Lower bounds from spin-reflection positivity for a C₁₂H₁₂ non-Kekulé diradical with one hexagon in the Pariser–Parr–Pople model

The molecule is C₁₂H₁₂, with the SMILES [CH2]C(=C)C1=C([CH2])C(=C)C=CC1=C. Its 12 carbons, numbered in that order, have one π orbital each, and the 12 bonds are 1–2–3, 4–5–6, 7–8, 9–10–11–12, 2–4, 4–11, 5–7 and 7–9. The Hamiltonian is H = −t Σ hᵢⱼ + U Σ nᵢ↑nᵢ↓ + Σ Vᵢⱼ(nᵢ − 1)(nⱼ − 1), where hᵢⱼ = Σσ (c†ᵢσ cⱼσ + h.c.) hops along a bond. Here t = 2.4 eV and U = 11.26 eV. The geometry is idealized as flat, with bonds of 1.4 Å, regular rings, radial bonds from the rings and 120° angles in the chains; 1–2–4–5 is trans. The last sum has each pair of atoms once. At r Å apart, Vᵢⱼ is Ohno's form U/√(1 + (Ur/14.4)²) rounded to 0.01 eV, which at the shortest distances gives 7.59 eV at 1.40 Å, 5.25 eV at 2.425 Å and 4.68 eV at 2.80 Å.

E(M) is the lowest energy of this finite lattice model with 12 π electrons and Sᶻ = M, that is, with total spin at least M. We certify these energies and the spin gap.

Bounds are rounded outwards (lower ones down, upper ones up), unless marked ≈. Differences and percentages come from the printed numbers.

Atoms 1, 3, 4, 6, 7, 10 and 12 form one sublattice, against five in the other, and we start from half the difference, M = 1. Exchange particles and holes for the down spins, with a sign on one sublattice. A state becomes a 792×792 matrix W, indexed by the occupations a of seven up electrons and b of seven down holes. H acts as L(W) = TW + WT + D∘W, where T is the spinless hopping, ∘ multiplies entries, and D(a, b) = ½Σᵢⱼ Vᵢⱼ(aᵢ − bᵢ)(aⱼ − bⱼ) with Vᵢᵢ = 11.26 eV. Moving one electron from atom 1 to 2 costs D = 11.26 − 7.59 = 3.67 eV. The matrix V has no eigenvalue below 1.59 eV, so the cross term −a·Vb is minus a Gram matrix.

Replacing a Hermitian W by |W| can't raise that term and changes no other, so some lowest state has W₀ ⪰ 0 (Lieb). If W ≻ 0 and L(W) ⪰ eW, then E(1) tr(W₀W) = tr(W₀L(W)) ≥ e tr(W₀W). This matrix form of Barta's bound needs only 792×792 factorizations for 627,264 amplitudes. The Hückel levels are ±5.684, ±4.095, ±3.550, ±2.535, ±1.006 and 0 (twice) eV. W = 1 has L(W) = 2T, so the lowest seven give e ≈ 2×(−16.870) = −33.740 eV. The best determinant found gives −22.75622 eV and a converged Lanczos vector −24.09177 eV. Errors below are measured from the latter, as shares of the correlation energy between the two, 1.33555 eV.

The matrix exp(−βT) is a projected spin-density-wave state, and multiplying its entries by exp(−gD), a Jastrow factor, keeps it positive (β and g are in 1/eV). With tr W² = 1 and δ = 10⁻⁷ added to the diagonal, the largest e and the Rayleigh quotient bracket E(1) (a dash is below −100):

β | g = 0 | g = 0.02 | g = 0.05 | g = 0.07 | g = 0.1
0.3 | [−37, −21.6] | [−26.9, −21.3] | [−26.1, −20.7] | [−26.3, −20.2] | [−26.9, −19.3]
0.5 | [–, −22.7] | [−73, −22.9] | [−27.7, −23.0] | [−25.2, −22.9] | [−25.9, −22.4]
0.7 | [–, −22.5] | [–, −23.0] | [−40, −23.48] | [−27.4, −23.55] | [−26.2, −23.38]
1.5 | [–, −21.9] | [–, −22.7] | [−69, −23.44] | [−50, −23.71] | [−40, −23.82]
3 | [–, −21.7] | [–, −22.5] | [–, −23.31] | [–, −23.63] | [–, −23.80]
10 | [–, −21.6] | [–, −22.4] | [–, −23.27] | [–, −23.59] | [–, −23.77]

The best lower bound here, at β = 0.5 and g = 0.07, errs by 83%, and the best upper bound, at β = 1.5 and g = 0.1, by 20%. The latter state's own lower bound is worse than that of W = 1. Lanczos vectors grown from W = 1 needn't be positive, so δ is tuned for their lower bounds.

steps | least eigenvalue of W | δ | E(1) ≥ | error | E(1) ≤ | error
4 | −0.03 | 0.1 | −28.81 | 353% | −19.323 | 357%
8 | −0.009 | 0.1 | −25.72 | 122% | −23.366 | 54%
12 | −0.009 | 0.1 | −27.82 | 279% | −23.874 | 16%
16 | −0.003 | 0.03 | −27.35 | 244% | −24.057 | 2.6%
24 | −5×10⁻⁴ | 0.003 | −26.86 | 207% | −24.09110 | 0.050%
32 | −4×10⁻⁵ | 3×10⁻⁴ | −24.61 | 39% | −24.09175 | 0.0015%

After 114 Lanczos steps, W's eigenvalues begin 0.899, 0.241, 0.209, 0.137 and 0.124, and five of the 792 are below 10⁻⁷. With δ = 10⁻⁹ it proves −24.09178 ≤ E(1) ≤ −24.09177 eV, in 8.5 s. Other sectors go the same way.

M | size of W | free electrons | E(M) ≥ | E(M) ≤ | E(M) − E(M − 1)
0 | 924 | −33.740 | −24.0918 | −24.0917 | –
1 | 792 | −33.740 | −24.0918 | −24.0917 | [−0.0001, 0.0001]
2 | 495 | −31.728 | −22.7723 | −22.7722 | [1.3194, 1.3196]
3 | 220 | −26.658 | −18.9686 | −18.9685 | [3.8036, 3.8038]
4 | 66 | −19.558 | −13.6888 | −13.6887 | [5.2797, 5.2799]
5 | 12 | −11.368 | −7.6922 | −7.6921 | [5.9965, 5.9967]
6 | 1 | 0.000 | 0.0000 | 0.0000 | [7.6921, 7.6922]

So E(1) belongs to a triplet, no state lies more than 0.0001 eV below it, and the lowest state of higher spin is 1.3194 to 1.3196 eV above it, against 2.012 eV for free electrons.